The one-dimensional soft-Coulomb model of [He–Li–H]²⁺

Four electrons on a continuous line repel by w(r) = 1/√(r² + 1), in atomic units. Fixed nuclei of charges 2, 3 and 1 at x = −1.5, 0 and 1.5 attract each with v(x) = −2/√((x + 1.5)² + 1) − 3/√(x² + 1) − 1/√((x − 1.5)² + 1). E is the lowest singlet, and E′ the second singlet. Nuclear repulsion is not included.

Bounds, including those on v, orbital energies and Onsager's cost, are rounded outwards (lower ones down, upper ones up). Gaps and the percentage recovered come from the printed numbers.

Cutting the line at ±11 with Neumann conditions can only lower E, and v ≥ −0.561 outside. With one, two, three or four electrons out there, their repulsion dropped and the rest bounded as below, the energy is at least −9.571 − 0.561 = −10.132, −7.493 − 2 × 0.561 = −8.615, −4.128 − 3 × 0.561 = −5.811 or −4 × 0.561 = −2.244. So a lower bound for |x| < 11 holds on the whole line, up to −10.132.

At the nuclei, v(−1.5) = −2 − 3/√3.25 − 1/√10 = −3.980, v(0) = −2/√3.25 − 3 − 1/√3.25 = −4.664 and v(1.5) = −2/√10 − 3/√3.25 − 1 = −3.297. Inside the cuts, orbitals 1 to 4 have energies of at least −4.128, −3.216, −2.465, −1.844. Dropping w gives E ≥ −2 × 4.128 − 2 × 3.216 = −14.688.

Onsager: w is positive definite, so the four electrons with countercharges 1.4, 1.4 and 0.9 at −1.5, 0 and 1.5 have energy ≥ 0, self-terms included. In place of their repulsion, v becomes −0.6/√((x + 1.5)² + 1) − 1.6/√(x² + 1) − 0.1/√((x − 1.5)² + 1), at a cost of ½(4 + 1.4² + 1.4² + 0.9²)w(0) + 3.22w(1.5) + 1.26w(3) ≤ 6.550. The new levels inside the cuts give E ≥ −2 × 1.579 − 2 × 0.964 − 6.550 = −11.636, recovering 85% of w's effect (about 3.61).

A preliminary trial state gives E ≤ −11.07. Bazley's inequality w ≥ P[P(w + c)⁻¹P]⁻¹P − c holds for any projection P and shift c > 0. If P keeps the orbital products with energy under the cutoff −11.07 + 6c, all others stay at or above −11.07, and a finite matrix gives the bound. Projected singly, the pairs in the orbitals (1,1,2,2), even or odd under exchange, would trade means for harmonic means:
pair | number | ⟨w⟩ | 1/⟨1/(w + 0.1)⟩ − 0.1
(1,1) even | 1 | 0.781 | 0.734
(1,2) odd | 3 | 0.649 − 0.108 ≈ 0.541 | 0.501
(1,2) even | 1 | 0.649 + 0.108 ≈ 0.757 | 0.704
(2,2) even | 1 | 0.621 | 0.525
First order is about −14.688 + 0.781 + 3 × 0.541 + 0.757 + 0.621 ≈ −10.906. The cutoff −10.47 keeps 66 singlets and gives −11.092. The best trial state's main configurations in the first eight orbitals have these uncertified weights.
orbitals | energy | in that matrix's lowest state | in the best trial state
(1,1,2,2) | −2 × 4.128 − 2 × 3.216 = −14.688 | 0.8735 | 0.8693
(1,1,2,4) | −2 × 4.128 − 3.216 − 1.844 = −13.316 | 0.0790 | 0.0812
(1,2,2,3) | −4.128 − 2 × 3.216 − 2.465 = −13.025 | 0.0345 | 0.0354
(1,1,3,3) | −2 × 4.128 − 2 × 2.465 = −13.186 | 0.0104 | 0.0107
(1,1,2,3) | −2 × 4.128 − 3.216 − 2.465 = −13.937 | 0.0016 | 0.0016
(1,1,4,4) | −2 × 4.128 − 2 × 1.844 = −11.944 | 0.0004 | 0.0004
(1,2,3,4) | −4.128 − 3.216 − 2.465 − 1.844 = −11.653 | 0.0002 | 0.0002
all others | – | 0.0004 | 0.0012

Rayleigh–Ritz with walls at ±11 gives upper bounds, and gaps are relative to w's effect, 3.61.
c | cutoff | Neumann states | lower | upper | gap | time
0.1 | −10.47 | 66 | −11.092 | −11.075 | 0.47% | 0.19 s
0.3 | −9.27 | 180 | −11.0833 | −11.0773 | 0.17% | 0.33 s
0.7 | −6.87 | 876 | −11.0793 | −11.0779 | 0.039% | 1.5 s
With fewer states, Neumann cuts at ±3 give −11.238 inside but only −12.054 outside, and walls there give −10.892. Neumann cuts at ±5 give −11.081 inside and −10.861 outside, and walls there give −11.076. Altogether −11.0793 ≤ E ≤ −11.0779.

The same method encloses the other state.
state | bound without w (inside the cuts) | main orbitals and weight | lower | upper | minus E
second singlet | −13.937 | (1,1,2,3), 76% | −10.4587 | −10.4574 | [0.6192, 0.6219]

Moving the three nuclei gives:
spacings | nuclear repulsion | that plus E | E′ − E
0.5, 0.5 | 9w(0.5) + 2w(1) = 9.4641 | [−2.9985, −2.9963] | [0.7074, 0.7134]
1, 1 | 9w(1) + 2w(2) = 7.2584 | [−4.5863, −4.5845] | [0.6933, 0.6981]
1.5, 1.5 | 9w(1.5) + 2w(3) = 5.62476 | [−5.4546, −5.4531] | [0.6192, 0.6219]
2, 2 | 9w(2) + 2w(4) = 4.5100 | [−5.8167, −5.8145] | [0.4937, 0.5008]
3, 3 | 9w(3) + 2w(6) = 3.1748 | [−5.9638, −5.9597] | [0.2249, 0.2334]
The total falls at each step outwards.